Frustrating spins 1/2 on a doubly bridged pair of triangles

All 6 sites have spin s = 1/2. H = Σ J Sᵢ·Sⱼ over 8 bonds:
J = 1 on 1–2, 1–3, 4–6, 5–6
J = −1 on 2–5, 3–4
J = x on 2–3, 4–5
As x rises from 0, bound the first point x* at which the ground state's total spin changes.

Bounds are rounded outwards (lower ones down, upper ones up), and the intercepts and slopes of the states' lines are rounded up. Percentages come from the printed bounds.

Write H = A + xB. For x ≤ 0, Lieb–Mattis applies to the sublattices {1,6} and {2,3,4,5}, of spins 2×1/2 = 1 and 4×1/2 = 2, so S = 1. Let E be the lowest energy with S = 1, and F that of the other 3 sectors. Certified diagonalization (<0.1 s) gives, at x = 0:
S | multiplets | energy ≥ | slope ⟨B⟩ ≤
0 | 5 | −1.501 | −0.499
1 | 9 | −2.321 | 0.498
2 | 5 | −1.001 | 0.501
3 | 1 | 0.499 | 0.501

Split B into solvable pieces:
  S₂·S₃ ≥ −(1/2)×(1/2 + 1) = −0.75; likewise S₄·S₅
So B ≥ −2×0.75 = −1.5. By Weyl, F ≥ −1.501 − 1.5x while E's state at x = 0 gives E ≤ −2.32 + 0.498x, so x* ≥ 0.819/1.998 ≥ 0.409.

E and F are concave, so they lie above their chords and below their states' lines ⟨A⟩ + x⟨B⟩. The spin holds while one of E's lines is under F's chords, and has changed once one of F's lines is under E's chords. A coarse scan first finds the spin changed at x = 1, so start there.
x = 1: E ≥ −1.858 with line −1.884 + 0.028x, and F ≥ −2.001 (S = 0) with line −1.499 − 0.499x.
  −2.32 + 0.498x minus F's chord is −0.819 at 0 and 0.179 at 1, so x* ≥ 1×0.819/0.998 ≥ 0.820.
  S = 0's line from x = 0, −1.499 − 0.499x, minus E's chord is 0.822 at 0 and −0.14 at 1, so x* ≤ 1×0.822/0.962 ≤ 0.855.
x = 0.84: E ≥ −1.911 with line −2.283 + 0.445x, and F ≥ −1.921 (S = 0) with line −1.499 − 0.499x.
  −2.283 + 0.445x minus F's chord is −0.782 at 0 and 0.0118 at 0.84, so x* ≥ 0.84×0.782/0.7938 ≥ 0.8275.
  S = 0's line from x = 0, −1.499 − 0.499x, minus E's chord is 0.822 at 0 and −0.00716 at 0.84, so x* ≤ 0.84×0.822/0.82916 ≤ 0.8328.
x = 0.83: E ≥ −1.9147 with line −2.2876 + 0.4495x, and F ≥ −1.9151 (S = 0) with line −1.4999 − 0.4999x.
  −2.2876 + 0.4495x minus F's chord is −0.7866 at 0 and 0.000585 at 0.83, so x* ≥ 0.83×0.7866/0.787185 ≥ 0.8293.
  −1.4999 − 0.4999x minus E's chord is 0.8211 at 0 and −0.000117 at 0.83, so x* ≤ 0.83×0.8211/0.821217 ≤ 0.8299.

So 0.8293 ≤ x* ≤ 0.8299. The width is 0.072% of the lower end, and Weyl's bound reached 49% of that end. To first order in x, S = 0 would cross at (−1.501 + 2.321)/(0.498 + 0.499) ≈ 0.822. Classical spins start to cant near 0.500. Further diagonalization finds a ground state with S = 0 at x = 0.832, 1, 1.5, 2, 3, 5 and 10.